Diamagnetism and the Landau bound combined

(a) A particle in the plane has H = Π² + V, where Π = p − A and ħ = 2m = 1. The field curl A is B = 4r² + 1, and V = r²/2 − 4r. Enclose its lowest energy E₀ over all angular momenta.
(b) As in (a), with V = 2r² − 4r.
(c) As in (a), with V = 4r² − 4r.

Bounds are rounded outwards (lower ones down, upper ones up). Gaps and percentages come from the rounded numbers as printed.

(a) As [Π₁, Π₂] = iB, Π² − B is a square. By the diamagnetic inequality also Π² ≥ div W − W² for any radial field W, with div W = W′ + W/r. Mixing them in shares θ and 1 − θ gives H ≥ U = V + θB + (1 − θ)(div W − W²).

θ = 1 has U = 9r²/2 − 4r + 1, and
  U − 1/9 = 9r²/2 − 4r + 8/9 = (9/2)(r − 4/9)² ≥ 0
so E₀ ≥ 1/9 > 0.11.

θ = 0 with W = 0 has
  U = r²/2 − 4r
  U + 8 = r²/2 − 4r + 8 = (1/2)(r − 4)² ≥ 0
so E₀ ≥ −8.

θ = 9/10 with W = 3r has
  U = r²/2 − 4r + (9/10)(4r² + 1) + (1/10)(6 − 9r²) = 16r²/5 − 4r + 3/2
  U − 1/4 = 16r²/5 − 4r + 5/4 = (16/5)(r − 5/8)² ≥ 0
so E₀ ≥ 1/4 = 0.25.

Upper bound. Take A azimuthal, of size r³ + r/2. Radial states see the potential r⁶ + r⁴ + 3r²/4 − 4r. The state ψ = e^(−a²r²/2) has ⟨rⁿ⁺²⟩/⟨rⁿ⟩ = (n + 2)/(2a²) and ⟨r⟩ = √π/(2a), and kinetic energy a². So ⟨H⟩ = a² + 6/a⁶ + 2/a⁴ + 3/(4a²) − 2√π/a, which has a minimum near a = 1.44, and a = 3/2 gives E₀ ≤ 9/4 + 128/243 + 32/81 + 1/3 − 4√π/3 = 3407/972 − 4√π/3 < 1.15.

So 0.25 ≤ E₀ ≤ 1.15, a gap of 28% of ⟨Π²⟩ (3.27). Numerically (uncertified) E₀ ≈ 0.862. On the same scale the lower bounds 0.11, −8.00 and 0.25 miss it by 23%, 271% and 19%, and the upper by 8.8%.

(b) θ = 1 has U = 6r² − 4r + 1, and
  U − 1/3 = 6r² − 4r + 2/3 = 6(r − 1/3)² ≥ 0
so E₀ ≥ 1/3 > 0.33.

θ = 0 with W = r/2 has
  U = 2r² − 4r + (1 − r²/4) = 7r²/4 − 4r + 1
  U + 9/7 = 7r²/4 − 4r + 16/7 = (7/4)(r − 8/7)² ≥ 0
so E₀ ≥ −9/7 > −1.29.

θ = 3/4 with W = 3r has
  U = 2r² − 4r + (3/4)(4r² + 1) + (1/4)(6 − 9r²) = 11r²/4 − 4r + 9/4
  U − 35/44 = 11r²/4 − 4r + 16/11 = (11/4)(r − 8/11)² ≥ 0
so E₀ ≥ 35/44 > 0.79.

Upper bound. Take A azimuthal, of size r³ + r/2. Radial states see the potential r⁶ + r⁴ + 9r²/4 − 4r. The state ψ = e^(−a²r²/2) has ⟨rⁿ⁺²⟩/⟨rⁿ⟩ = (n + 2)/(2a²) and ⟨r⟩ = √π/(2a), and kinetic energy a². So ⟨H⟩ = a² + 6/a⁶ + 2/a⁴ + 9/(4a²) − 2√π/a, which has a minimum near a = 1.49, and a = 3/2 gives E₀ ≤ 9/4 + 128/243 + 32/81 + 1 − 4√π/3 = 4055/972 − 4√π/3 < 1.81.

So 0.79 ≤ E₀ ≤ 1.81, a gap of 32% of ⟨Π²⟩ (3.19). Numerically (uncertified) E₀ ≈ 1.639. On the same scale the lower bounds 0.33, −1.29 and 0.79 miss it by 41%, 92% and 27%, and the upper by 5.4%.

(c) θ = 1 has U = 8r² − 4r + 1, and
  U − 1/2 = 8r² − 4r + 1/2 = 8(r − 1/4)² ≥ 0
so E₀ ≥ 1/2 = 0.5.

θ = 0 with W = 3r/2 has
  U = 4r² − 4r + (3 − 9r²/4) = 7r²/4 − 4r + 3
  U − 5/7 = 7r²/4 − 4r + 16/7 = (7/4)(r − 8/7)² ≥ 0
so E₀ ≥ 5/7 > 0.71.

θ = 1/2 with W = 5r/2 has
  U = 4r² − 4r + (1/2)(4r² + 1) + (1/2)(5 − 25r²/4) = 23r²/8 − 4r + 3
  U − 8/5 = 23r²/8 − 4r + 7/5 = (20/7)(r − 7/10)² + r²/56 ≥ 0
so E₀ ≥ 8/5 = 1.6.

Upper bound. Take A azimuthal, of size r³ + r/2. Radial states see the potential r⁶ + r⁴ + 17r²/4 − 4r. The state ψ = e^(−a²r²/2) has ⟨rⁿ⁺²⟩/⟨rⁿ⟩ = (n + 2)/(2a²) and ⟨r⟩ = √π/(2a), and kinetic energy a². So ⟨H⟩ = a² + 6/a⁶ + 2/a⁴ + 17/(4a²) − 2√π/a, which has a minimum near a = 1.57, and a = 3/2 gives E₀ ≤ 9/4 + 128/243 + 32/81 + 17/9 − 4√π/3 = 4919/972 − 4√π/3 < 2.70.

So 1.60 ≤ E₀ ≤ 2.70, a gap of 34% of ⟨Π²⟩ (3.20). Numerically (uncertified) E₀ ≈ 2.557. On the same scale the lower bounds 0.50, 0.71 and 1.60 miss it by 64%, 58% and 30%, and the upper by 4.5%.